Spectral gap of a quantum graph with 14 vertices and 18 wires

The wires are CJ, GI, IL of length 1; AE, BC, BD, DM, EJ, FG, HI, HK of length 2; AB, AK, CF, DE, FH, GJ, KN of length 4. The Hamiltonian is −d²/dx², with ψ continuous and outgoing slopes that add up to zero at each vertex, so λ₁ = 0. Bound the gap λ₂. Then enclose the next levels.

Bounds are rounded outwards (lower ones down, upper ones up). Percentages and ratios come from the printed bounds.

Cutting DM, IL or KN disconnects the graph, so rearrangement compares it only with an interval of the same length 47 (Nicaise): λ₂ ≥ π²/2209 ≥ 0.00446.

From above, take ψ linear on each wire, with A = −3, B = −6, C = −3, D = −8, E = −5, F = 3, G = 4, H = 6, I = 5, J = −3, K = 6, L = 5, M = −9, N = 10.

wire | ℓ | ∫ψ′² | ∫ψ | ∫ψ²
AB | 4 | 9/4 | −18 | 84
AE | 2 | 2 | −8 | 98/3
AK | 4 | 81/4 | 6 | 36
BC | 2 | 9/2 | −9 | 42
BD | 2 | 2 | −14 | 296/3
CF | 4 | 9 | 0 | 12
CJ | 1 | 0 | −3 | 9
DE | 4 | 9/4 | −26 | 172
DM | 2 | 1/2 | −17 | 434/3
EJ | 2 | 2 | −8 | 98/3
FG | 2 | 1/2 | 7 | 74/3
FH | 4 | 9/4 | 18 | 84
GI | 1 | 1 | 9/2 | 61/3
GJ | 4 | 49/4 | 2 | 52/3
HI | 2 | 1/2 | 11 | 182/3
HK | 2 | 0 | 12 | 72
IL | 1 | 0 | 5 | 25
KN | 4 | 4 | 32 | 784/3
all | 47 | 261/4 | −11/2 | 1229

With its mean removed, λ₂ ≤ (261/4)/(1229 − (−11/2)²/47) = 1363/25659 ≤ 0.05312.

On all such functions, ∫ψ′² − 0.051∫ψ² has the diagonal (0.83, 1.114, 1.631, 1.114, 1.114, 0.83, 1.631, 1.114, 2.432, 1.631, 0.83, 0.983, 0.466, 0.182) and the off-diagonals −1.0085 for ℓ = 1, −0.517 for ℓ = 2 and −0.284 for ℓ = 4. Of its pivots 0.830, 1.02, 1.37, 0.801, 0.564, 0.764, 1.28, 0.980, 1.18, −0.482, 0.946, 0.447, 0.114, 0.017, one is negative, so these functions' gap exceeds 0.051. The rest of a general ψ vanishes at the vertices, adds its energy without a cross term, and costs at least π²/16. By Cauchy–Schwarz, 1/λ₂ ≤ 1/0.051 + 16/π², so λ₂ ≥ 0.04710. Dividing the wires into equal elements, the same two arguments give:

length | nodes | lower | upper | width/upper | time
1 | 43 | 0.05026 | 0.05053 | 0.53% | 3 ms
1/2 | 90 | 0.050297 | 0.050362 | 0.13% | 6 ms
1/4 | 184 | 0.050306 | 0.050323 | 0.034% | 20 ms
1/8 | 372 | 0.0503084 | 0.0503125 | 0.0081% | 0.1 s

On a wire of length ℓ, a solution of energy k² is fixed by its end values, which allows an exact count. The number of levels below k² is Σ⌊kℓ/π⌋ plus the number of negative Gaussian pivots of the vertex matrix with diagonal Σ cot kℓ and off-diagonals −1/sin kℓ.

Here every kℓ is below π, so only the pivots count.

k | pivots, A to N | count
0.22429 | 3.67, 4.51, 6.08, 3.55, 2.45, 3.37, 5.68, 4.33, 5.21, −2.48, 4.02, 1.91, 0.461, 0.00018 | 1
0.2243 | 3.67, 4.51, 6.08, 3.55, 2.45, 3.37, 5.68, 4.33, 5.21, −2.49, 4.02, 1.91, 0.461, −7.7×10⁻⁵ | 2

The count alone gives 0.0503060 ≤ λ₂ ≤ 0.0503105, and its lower bound is 11 times the first one. The elements' best lower bound is sharper, so in all 0.0503084 ≤ λ₂ ≤ 0.0503105.

The same count encloses the next levels, here beside Friedlander's lower bound (nπ/94)² and the levels ((n − 1)π/47)² of an interval, which are no bound in general.

n | Friedlander | interval | lower | upper
3 | 0.0100 | 0.0179 | 0.07725 | 0.07726
4 | 0.0178 | 0.0402 | 0.1794 | 0.1795
5 | 0.0279 | 0.0715 | 0.2142 | 0.2143
6 | 0.0402 | 0.112 | 0.2655 | 0.2656
7 | 0.0547 | 0.161 | 0.3233 | 0.3234
8 | 0.0714 | 0.219 | 0.4131 | 0.4133
9 | 0.0904 | 0.286 | 0.4460 | 0.4461
10 | 0.111 | 0.362 | 0.5515 | 0.5516
11 | 0.135 | 0.447 | 0.6700 | 0.6701
12 | 0.160 | 0.541 | 0.8621 | 0.8622